Order of two Bloch levels at Γ in a rectangular lattice with plane group pm

A particle in the infinite continuum has H = −∇² + V, with

V = 0.6 C₁ − 0.8 C₂ − 0.8 C₃
C₁ = cos y
C₂ = sin y
C₃ = cos x sin y

The coordinates are the phases bᵢ·r of the cell's reciprocal basis, so ∇² = ∂x² + 2∂y², with energies in units of ħ²b₁²/2m. Reciprocal vectors G = (h, j) have integer entries, and |G|² = h² + 2j².

At Bloch vector k = (0, 0), sector A is odd under (x, y) → (−x, y). Sector B is even under (−x, y). Bound their lowest levels, E_A and E_B, and Δ = E_B − E_A.

Bounds are rounded outwards (lower ones down, upper ones up). Percentages, and bounds on Δ for this V, come from the printed numbers.

Term by term V ≥ −(0.6×1 + 0.8×1 + 0.8×1) = −2.2, and subdividing the cell proves V ≥ v = −1.71.

Sector A has symmetrized waves of kinetic energy 1, 3, 3, …, of which eight are needed.

function | kinetic energy t | mean square
f₁ = sin x | 1 | 1/2
f₂ = sin x sin y | 3 | 1/4
f₃ = sin x cos y | 3 | 1/4
f₄ = sin 2x | 4 | 1/2
f₅ = sin 2x sin y | 6 | 1/4
f₆ = sin x sin 2y | 9 | 1/4
f₇ = sin x cos 2y | 9 | 1/4
f₈ = sin 2x cos 2y | 12 | 1/4

C₁f₁ = f₃
C₂f₁ = f₂
C₃f₁ = (1/2) f₅
Vf₁ = −0.8 f₂ + 0.6 f₃ − 0.4 f₅
C₁f₂ = (1/2) f₆
C₂f₂ = (1/2) f₁ − (1/2) f₇
C₃f₂ = (1/4) f₄ − (1/4) f₈
Vf₂ = −0.4 f₁ − 0.2 f₄ + 0.3 f₆ + 0.4 f₇ + 0.2 f₈

So f₁ has energy θ = 1, and squared couplings (after normalization) w₂ = 0.8²/2 = 0.32, w₃ = 0.6²/2 = 0.18 and w₅ = 0.4²/2 = 0.08. Orthogonal to f₁ and f₂, H ≥ t + v ≥ 3 − 1.71 = 1.29. So E = 0.585 is a lower bound if the Schur complement of H − E on f₁ and f₂ is nonnegative. Each other function lowers that by at most the product of its couplings over t + v − E, which leaves 1/2 × [[a, b], [b, c]], with
a = 0.415 − 0.18/0.705 − 0.08/3.705 ≥ 0.138
c = 1.2075 − 0.04/1.705 − 0.125/6.705 − 0.02/9.705 ≥ 1.1633
b = −0.4
As a > 0 and ac ≥ b², E_A ≥ 0.585. From above, f₁ + u f₂ has energy (1 − 0.8 u + 1.5 u²)/(1 + 0.5 u²), and u = 0.37 gives E_A ≤ 0.852.

Sector B starts at t = 0, 1, 2, …, of which eight are needed.

function | t | mean square
g₁ = 1 | 0 | 1
g₂ = cos x | 1 | 1/2
g₃ = cos y | 2 | 1/2
g₄ = sin y | 2 | 1/2
g₅ = cos x sin y | 3 | 1/4
g₆ = cos 2y | 8 | 1/2
g₇ = sin 2y | 8 | 1/2
g₈ = cos x cos 2y | 9 | 1/4

C₁g₁ = g₃
C₂g₁ = g₄
C₃g₁ = g₅
Vg₁ = 0.6 g₃ − 0.8 g₄ − 0.8 g₅
C₁g₄ = (1/2) g₇
C₂g₄ = (1/2) g₁ − (1/2) g₆
C₃g₄ = (1/2) g₂ − (1/2) g₈
Vg₄ = −0.4 g₁ − 0.4 g₂ + 0.4 g₆ + 0.3 g₇ + 0.4 g₈

Here θ = 0, and w₃ = 0.6²/2 = 0.18, w₄ = 0.8²/2 = 0.32 and w₅ = 0.8²/4 = 0.16. Keeping g₁ and g₄, with E = −0.785 below 1 − 1.71:
a = 0.785 − 0.18/1.075 − 0.16/2.075 ≥ 0.5404
c = 1.3925 − 0.08/0.075 − 0.125/7.075 − 0.04/8.075 ≥ 0.3032
b = −0.4
As a > 0 and ac ≥ b², E_B ≥ −0.785. From above, g₁ + u g₄ has energy (−0.8 u + u²)/(1 + 0.5 u²), and u = 0.37 gives E_B ≤ −0.148.

So far −1.637 ≤ Δ ≤ −0.733, which already puts B lower. Now let P project on a sector's n functions of least kinetic energy, listed above or not. Ritz's upper bound ignores the rest. Schur's lower bound keeps the couplings to them, but lowers V to −1.71 among them. Aronszajn's lowers W = V + 1.71 ≥ 0 to WP(PWP)⁻¹PW, and also bounds the second level, which Temple's inequality needs.

sector | n | Ritz (upper) | Schur | Aronszajn | Temple | (upper − best lower)/splitting | time
A | 1 | 1.00 | 0.41 | 0.51 | −1.01 | 46% | 2 ms
A | 3 | 0.776 | 0.747 | 0.748 | 0.705 | 2.7% | 2 ms
A | 9 | 0.75536 | 0.75449 | 0.75451 | 0.75154 | 0.081% | 2 ms
A | 20 | 0.7546186 | 0.7546152 | 0.7546152 | 0.7545880 | 0.00032% | 3 ms
B | 1 | 0.00 | −0.72 | −0.72 | no bound | 68% | 2 ms
B | 4 | −0.23 | −0.37 | −0.35 | −0.51 | 11% | 2 ms
B | 9 | −0.2935 | −0.3018 | −0.3012 | −0.3507 | 0.73% | 2 ms
B | 21 | −0.300139 | −0.300165 | −0.300165 | −0.300584 | 0.0025% | 3 ms
B | 47 | −0.30016265 | −0.30016266 | −0.30016266 | −0.30016267 | 9.5×10⁻⁷% | 5 ms

Hence −1.05478126 ≤ Δ ≤ −1.05477785, and B is lower. Among all the levels at this k (uncertified), E_A is band 3 and E_B is band 1.

First-order perturbation theory gives Δ = −1. Second order gives 1 − 0.5/2 − 0.08/5 ≈ 0.7340 for A, which is provably too low, by about 2.0% of |Δ|. For B it gives 0 − 0.5/2 − 0.16/3 ≈ −0.3033, which is provably too low, by about 0.30% of |Δ|.

By Hellmann–Feynman, ⟨C⟩ is a level's slope in that term's amplitude. Every term has mean 0 in f₁ and g₁. The means in the converged states are uncertified, and the last column is proved.

term | mean in state A | in state B | Δ without the term
C₁ | −0.25 | −0.24 | [−1.06, −1.05]
C₂ | 0.34 | 0.38 | [−1.04, −1.03]
C₃ | 0.04 | 0.18 | [−1.01, −0.99]